Ising model on the compressed body-centred tetragonal lattice, with J₁, J₂, J₅ and h

The infinite compressed body-centred tetragonal lattice consists of the integer points (x, y, z) with all three coordinates even or all odd, with metric R² = 2x² + 2y² + z². Each site has a spin σ = ±1, and H = Σ J σᵢσⱼ − Σ h σᵢ, counting each pair once, with couplings labelled by symmetry class.

class | R² | example | pairs per site
1 | 4 | (0,0,0) to (0,0,2) | 1
2 | 5 | (0,0,0) to (1,1,1) | 4
5 | 13 | (0,0,0) to (1,1,3) | 4

Bound the ground-state energy per site, E₀, for (J₁, J₂, J₅, h) = (4, 1, 1, 3), (3, 1, 1, 13), (2, −2, 1, 2), (3, 1, −1, 7), (−3, −2, 1, 1) and (5, 1, 1, 1).

With spatial averages M = ⟨σ⟩ and C = ⟨σᵢσⱼ⟩, the energy per site is E = J₁C₁ + 4J₂C₂ + 4J₅C₅ − hM. An inequality that holds in every state of a small cluster can be averaged over all the cluster's symmetry images. That makes it a linear constraint on these moments in any configuration, periodic or not. Below, a, b, c, … are the values on a cluster's sites, in order, and brackets give the classes of their pairs. Each step adds a constraint that the last optimum violates, and minimizes E again. The steps were picked from a wider search, with the final certificate known.

For (4, 1, 1, 3), E = −3M + 4C₁ + 4C₂ + 4C₅. Term by term, E ≥ −15 at the moments (M, C₁, C₂, C₅) = (1, −1, −1, −1).
On the pair a (0,0,0), b (1,1,3) [in class 5], L₁ = ⟨(1−a)(1−b)⟩ = 1 − 2M + C₅ ≥ 0. It was −2 at the last optimum; now linear programming gives E ≥ −12 at (0, −1, −1, −1).
On the triangle a (0,0,−2), b (0,0,0), c (1,1,1) [ab in class 1; bc in 2; ac in 5], ⟨(a+b+c)²⟩ = 3 + 2C₁ + 2C₂ + 2C₅ ≥ 1, as the sum is odd, so L₂ = 1 + C₁ + C₂ + C₅ ≥ 0. It was −2; now E ≥ −7 at (1, −1, −1, 1).
On (0,0,0), (0,0,2) [in class 1], L₃ = ⟨(1−a)(1−b)⟩ = 1 − 2M + C₁ ≥ 0. It was −2; now E ≥ −11/2 at (1/2, 0, −1, 0).
On (0,0,0), (1,1,1) [in class 2], L₄ = ⟨(1−a)(1−b)⟩ = 1 − 2M + C₂ ≥ 0. It was −1; now E ≥ −5 at (1/3, −1/3, −1/3, −1/3).
On the parallelogram a (1,1,−1), b (0,0,0), c (1,1,1), d (0,0,2) [ac, bd in 1; ab, bc, cd in 2; ad in 5], ⟨(a+b+c+d−1)²⟩ = 5 − 8M + 4C₁ + 6C₂ + 2C₅ ≥ 1, so L₅ = 2 − 4M + 2C₁ + 3C₂ + C₅ ≥ 0. It was −4/3; now E ≥ −23/5 at (1/5, −3/5, 1/5, −3/5).
The certificate is E + 23/5 = (3/5)L₁ + (31/10)L₂ + (3/10)L₃ + (3/10)L₅, in which no term is negative. From above, a search of periodic cells suggests σ = −1 only where z ≡ 0, 1 mod 5 (5-site cell). Per cell 4 of 5, 8 of 20 and 16 of 20 pairs are antiparallel, which matches the optimum, so E₀ = −23/5.
Relative to the ordering energy (a uniformly random configuration’s energy minus this one’s), 23/5, the gap went 226%, 161%, 52%, 20%, 8.7%, 0, and dropping one constraint reopens it to 8.7% (L₁), 96% (L₂), 3.3% (L₃) or 8.7% (L₅). For general couplings the multipliers are (12J₅ + h − 2J₁ − 4J₂)/5 on L₁, (6J₁ − 8J₂ + 24J₅ − 3h)/10 on L₂, (8J₁ − 24J₂ − 8J₅ + h)/10 on L₃ and (16J₂ + h − 2J₁ − 8J₅)/10 on L₅. Varying J₂ alone, the proof holds for 13/16 ≤ J₂ ≤ 9/8. Above 9/8 the structure is beaten by σ = −1 only where x ≡ 0 mod 2 (2-site cell), with moments (0, 1, −1, −1).

For (3, 1, 1, 13), E = −13M + 3C₁ + 4C₂ + 4C₅. With L₁ to L₅, E ≥ −13/2 at (1/2, 0, 0, 0).
The certificate is E + 13/2 = (23/8)L₁ + (3/4)L₃ + (5/8)L₄ + (9/8)L₅. Take σ = −1 only where z ≡ 0 mod 4 (4-site cell). Per cell 2 of 4, 8 of 16 and 8 of 16 pairs are antiparallel, which matches the optimum, so E₀ = −13/2.
Relative to the ordering energy, 13/2, dropping one constraint reopens the gap to 59% (L₁), 23% (L₃), 13% (L₄) or 23% (L₅). For general couplings the multipliers are (24J₅ + h − 2J₁ − 8J₂)/8 on L₁, (2J₁ − 8J₂ − 8J₅ + h)/4 on L₃, (8J₂ + 3h − 6J₁ − 24J₅)/8 on L₄ and (2J₁ + 8J₂ + 8J₅ − h)/8 on L₅. Varying h alone, the proof holds for 34/3 ≤ h ≤ 22. Below 34/3 the structure is beaten by σ = −1 only where z ≡ 0, 1 mod 5 (5-site cell), with moments (1/5, −3/5, 1/5, −3/5). Above 22 it is beaten by σ = +1 everywhere, with moments (1, 1, 1, 1).

For (2, −2, 1, 2), E = −2M + 2C₁ − 8C₂ + 4C₅. With L₁ to L₅, E ≥ −14 at (0, −1, 1, −1).
On (0,0,0), (1,1,1), (0,0,2) [ac in 1; ab, bc in 2], (a−b+c)² ≥ 1 gives L₆ = 1 + C₁ − 2C₂ ≥ 0. It was −2; now E ≥ −10 at (0, 1, 1, −1).
On the sites of L₂, (a−b+c)² ≥ 1 gives L₇ = 1 − C₁ − C₂ + C₅ ≥ 0. It was −2; now E ≥ −22/3 at (0, −1/3, 1/3, −1).
The certificate is E + 22/3 = L₁ + (10/3)L₆ + (4/3)L₇ + (5/3)(1 + C₅). Take σ = −1 only where z ≡ 0, 1, 2 mod 6 (6-site cell). Per cell 4 of 6, 8 of 24 and 24 of 24 pairs are antiparallel, which matches the optimum, so E₀ = −22/3.
Relative to the ordering energy, 22/3, the gap went 91%, 36%, 0, and dropping one constraint reopens it to 9.1% (L₁), 91% (L₆) or 36% (L₇). The simpler choice of σ = −1 only where z ≡ 0, 1 mod 5 (5-site cell) has moments (1/5, −3/5, 1/5, −3/5), so the certificate's nonzero terms are L₇ = 4/5 and 1 + C₅ = 2/5, and it lies (4/3)·(4/5) + (5/3)·(2/5) = 26/15 above the lower bound.

For (3, 1, −1, 7), E = −7M + 3C₁ + 4C₂ − 4C₅. With L₁ to L₇, E ≥ −26/3 at (1/3, −1/3, −1/3, 1).
The certificate is E + 26/3 = (2/3)L₃ + (1/2)L₄ + (7/6)L₅ + (31/6)(1 − C₅). Take σ = −1 only where z ≡ 0 mod 3 (3-site cell). Per cell 2 of 3, 8 of 12 and 0 of 12 pairs are antiparallel, which matches the optimum, so E₀ = −26/3.
Relative to the ordering energy, 26/3, dropping one constraint reopens the gap to 6.2% (L₃), 7.7% (L₄) or 27% (L₅). As C₁ = −1/3 + (1/3)L₃ − L₄ + (1/3)L₅ + (1/3)(1 − C₅), any configuration within ε of E₀ has −1/3 − 2ε ≤ C₁ ≤ −1/3 + (1/2)ε.

For (−3, −2, 1, 1), E = −M − 3C₁ − 8C₂ + 4C₅. With L₁ to L₇, E ≥ −8 at (1, 1, 1, 1).
The certificate is E + 8 = (1/2)L₁ + (1/2)L₆ + (7/2)L₇ + (7/2)(1 − C₂). Take σ = +1 everywhere. Per cell 0 of 1, 0 of 4 and 0 of 4 pairs are antiparallel, which matches the optimum, so E₀ = −8.
Relative to the ordering energy, 8, dropping one constraint reopens the gap to 13% (L₆) or 88% (L₇). Dropping just L₁ costs nothing. As C₁ = 1 + L₆ − 2(1 − C₂), and C₁ ≤ 1 always, any configuration within ε of E₀ has 1 − (4/7)ε ≤ C₁ ≤ 1.

For (5, 1, 1, 1), E = −M + 5C₁ + 4C₂ + 4C₅. With L₁ to L₇, E ≥ −5 at (0, −1, 0, 0).
The certificate is E + 5 = (15/4)L₂ + (1/4)L₅ + (1/4)L₆ + (1/2)(1 + C₁). Take σ = −1 only where x − z ≡ 0 mod 4 (2-site cell). Per cell 2 of 2, 4 of 8 and 4 of 8 pairs are antiparallel, which matches the optimum, so E₀ = −5.
Relative to the ordering energy, 5, dropping one constraint reopens the gap to 140% (L₂). Dropping just L₅ or L₆ costs nothing. The simpler choice of σ = +1 everywhere has moments (1, 1, 1, 1), so the certificate's nonzero terms are L₂ = 4, L₅ = 4 and 1 + C₁ = 2, and it lies (15/4)·4 + (1/4)·4 + (1/2)·2 = 17 above the lower bound.

The searches whose results were kept took 0.8 s.